Borromean windows of AAAAB and its parts, in soft-core wells

Particles move in the three-dimensional continuum at zero total momentum, with H = Σkᵢpᵢ² + gΣxᵢⱼ v(rᵢⱼ), p = −i∇ and v(r) = 2 exp(−(r/0.5)²) − exp(−r²). Here k = ħ²/2m is 1 for A and 1/5 for B, and x is 0 for AA and 1 for AB. Like particles are bosons. For AAB, AAAB and AAAAB, numbered as written, bound the critical g above which H has negative spectrum. Which can be bound while none of their parts is?

Bounds are rounded outwards (lower ones down, upper ones up). The table's ratios come from the printed bounds, and are also rounded outwards.

Counting nodes at zero energy shows that p² + gv first binds at g₀ ∈ [4.1876, 4.1877]. So a pair binds at g₀(kᵢ + kⱼ)/x, which is in [5.025, 5.026] for AB.
If the kinetic energy T is at least Σaᵢⱼpᵢⱼ², with each pᵢⱼ conjugate to rᵢⱼ, then H ≥ 0 for g ≤ g₀ min(a/x). The naive shares (kᵢ + kⱼ)/(number of bodies − 1) drop each pair's overall motion, and Hall and Post's (kᵢ + kⱼ)(mᵢ + mⱼ)/Σm do not. Better still, take a simplex with squared edges Dᵢⱼ, put (Dⱼₗ − Dᵢₗ)/2Dᵢⱼ of each spectator's pₗ into pᵢⱼ, match T whenever pᵢ = −pⱼ and the rest vanish, and tune D until a is nearly proportional to x. Shares and their equations are exact rationals, used unrounded, and decimals of a/x are rounded down. In the other direction, a trial state has negative energy above g = ⟨T⟩/⟨−Σxv⟩.

AAB. For AB, the naive a/x = 3/5 gives 2.512, and Hall and Post's 36/35 gives 4.307. Edges D₁₂ = 64 and D₁₃ = 35 give p₁₂ = (p₁ − p₂)/2 and p₁₃ = (p₁ − p₃)/2 − (29/70)p₂. Matching needs
a₁₂ + (2048/1225) a₁₃ = 2
(1/4) a₁₂ + (1234/1225) a₁₃ = 6/5
so T = (26/1805) p₁₂² + (1715/1444) (p₁₃² + p₂₃²). Now a/x ≥ 1.187, and nothing binds up to 4.970.

AAAB. For AB, the naive a/x = 2/5 gives 1.675, and Hall and Post's 9/10 gives 3.768. Edges D₁₂ = 79 and D₁₄ = 43 give p₁₂ = (p₁ − p₂)/2 and p₁₄ = (p₁ − p₄)/2 − (18/43)(p₂ + p₃). Matching needs
(3/2) a₁₂ + 1.6877 a₁₄ ≈ 2
(1/2) a₁₂ + 1.0133 a₁₄ ≈ 1.2
so T ≈ 0.00192 (p₁₂² + p₁₃² + p₂₃²) + 1.183 (p₁₄² + p₂₄² + p₃₄²). Now a/x ≥ 1.183, and nothing binds up to 4.953.

AAAAB. For AB, the naive a/x = 3/10 gives 1.256, and Hall and Post's 4/5 gives 3.350. Edges D₁₂ = 35 and D₁₅ = 19 give p₁₂ = (p₁ − p₂)/2 and p₁₅ = (p₁ − p₅)/2 − (8/19)(p₂ + p₃ + p₄). Matching needs
2 a₁₂ + 1.6967 a₁₅ ≈ 2
(3/4) a₁₂ + 1.0187 a₁₅ ≈ 1.2
so T ≈ 0.001811 (p₁₂² + p₁₃² + p₁₄² + p₂₃² + p₂₄² + p₃₄²) + 1.177 (p₁₅² + p₂₅² + p₃₅² + p₄₅²). Now a/x ≥ 1.176, and nothing binds up to 4.924.

Sums of correlated Gaussians (their number and time in brackets) give upper bounds. A cluster also has negative spectrum once any part of it does, which gives the better upper bound 5.026 for AAB (from AB), 5.026 for AAAB (from AB) and 5.026 for AAAAB (from AB). The last column is the critical g relative to the g at which one of the cluster's pairs first binds, so it is at most 1.
cluster | critical g ≥ | ≤, small basis | ≤, large basis | ratio
AAB | 4.970 | 5.040 (8, 0.1 s) | 5.030 (32, 0.9 s) | [0.988, 1.000]
AAAB | 4.953 | 5.075 (6, 0.2 s) | 5.034 (28, 3.3 s) | [0.985, 1.000]
AAAAB | 4.924 | 5.254 (6, 0.7 s) | 5.034 (28, 21 s) | [0.979, 1.000]
For AAB no window below the pair's 5.025 is proved. For AAAB no window below the pair's 5.025 is proved. For AAAAB no window below the pair's 5.025 is proved.